Building the Kantorovich potential of four electrons on 8 sites of a honeycomb lattice

A finite lattice model has four electrons, at most one per site. Along two unit vectors at 60°, the sites are A (2,0), B (4,0), C (2,1), D (3,1), E (0,2), F (1,2), G (1,3), H (2,3):

    A   B
     C D
  E F
     G H

The Coulomb pair energy 120/r is rounded to w = 120, 69, 60, 45, 40, 35 at squared distances r² = 1, 3, 4, 7, 9, 12. The mean occupations are ρ = A 0.4, B 0.2, C 0.8, D 0.6, E 0.4, F 0.6, G 0.6, H 0.4. A plan is a mixture of configurations (lists of occupied sites) with these means, and V is the least mean repulsion of any plan. No quantum state with these occupations has less.

The pair energies are
   B   C   D  E   F   G   H
A 60 120  69 60  69  45  40
B     69 120 35  45  40  45
C        120 69 120  69  60
D            45  69  60  69
E               120  69  45
F                   120  69
G                       120

Given any potential u on the sites, call a configuration's repulsion minus its sum of u its net energy. If c is the lowest of the 70 net energies, averaging gives V ≥ c + Σ u_i ρ_i. Start from the Hartree potential Σ_{j≠i} w_ij ρ_j, rounded: u = A 258, B 234, C 299, D 271, E 245, F 322, G 265, H 246. The lowest is ABFH, with c = 328 − 258 − 234 − 322 − 246 = −732, so V ≥ −732 + 1100.4 = 368.4.

If every lowest configuration has at most k electrons in a set S, but ρ(S) > k, raising u on S by δ gains δ(ρ(S) − k), until a fuller configuration ties. Each step scans many sets for an S with a large gain. It lists the configurations that are lowest, then one that ties with them soonest and its present net energy.
1. S = CDG has ρ = 2 but gets none from ABFH. ADFH has 1 there, at 385 − 258 − 271 − 322 − 246 = −712, so δ = 20. Now u = (258, 234, 319, 291, 245, 322, 285, 246), c = −732, V ≥ 408.4.
2. S = ACEFGH has ρ = 3.2 but gets 3 from ABFH, ADFH, BCEG. ACEG has 4 there, at 432 − 258 − 319 − 245 − 285 = −675, so δ = 57. Now u = (315, 234, 376, 291, 302, 379, 342, 303), c = −903, V ≥ 419.8.
3. S = CD has ρ = 1.4 but gets at most 1 from ABFH, ACEG, ADFH, BCEG. CDEG has 2 there, at 432 − 376 − 291 − 302 − 342 = −879, so δ = 24. Now u = (315, 234, 400, 315, 302, 379, 342, 303), c = −927, V ≥ 429.4.
4. S = BCDF has ρ = 2.2 but gets at most 2 from ACEG, ADFH, BCEG, CDEG. BCFH has 3 there, at 408 − 234 − 400 − 379 − 303 = −908, so δ = 19. Now u = (315, 253, 419, 334, 302, 398, 342, 303), c = −965, V ≥ 433.2.
5. S = ACFG has ρ = 2.4 but gets 2 from ADFH, BCEG, BCFH, CDEG. ACFH has 3 there, at 478 − 315 − 419 − 398 − 303 = −957, so δ = 8. Now u = (323, 253, 427, 334, 302, 406, 350, 303), c = −981, V ≥ 436.4.

The lowest configurations can now be mixed into ρ, and such a plan attains the bound:
probability | configuration | repulsion | sum of u
0.4 | CDEG | 120 + 69 + 69 + 45 + 60 + 69 = 432 | 1413
0.2 | ACFH | 120 + 69 + 40 + 120 + 60 + 69 = 478 | 1459
0.2 | ADFG | 69 + 69 + 45 + 69 + 60 + 120 = 432 | 1413
0.2 | BCFH | 69 + 45 + 45 + 120 + 60 + 69 = 408 | 1389
Hence V = 0.4·432 + 0.2·478 + 0.2·432 + 0.2·408 = 436.4, which is 113.28 below the mean field, Σ_{i<j} w_ij ρ_i ρ_j = 549.68. Relative to that 113.28, the gap was 60% initially, 25% after step 1, 6.2% after step 3 and 2.8% after step 4.

Since c doesn't depend on ρ, the same u is a tangent bound for every other density:
charge moved | tangent bound | exact | an optimal plan
0.2 from H to F | 436.4 + 0.2·103 = 457 | 469.6 | 0.2 ACFH + 0.2 ADFG + 0.2 BCFG + 0.2 CDEF + 0.2 CDEG
0.2 from H to G | 436.4 + 0.2·47 = 445.8 | 447.4 | 0.4 CDEG + 0.2 ACFH + 0.2 ADFG + 0.2 BCFG
0.4 from A to E | 436.4 − 0.4·21 = 428 | 445.4 | 0.4 CDEG + 0.2 BCFG + 0.2 CEFH + 0.2 DEFH
0.4 from A to G | 436.4 + 0.4·27 = 447.2 | 478.4 | 0.2 BCFG + 0.2 CDEG + 0.2 CDFG + 0.2 CEGH + 0.2 DFGH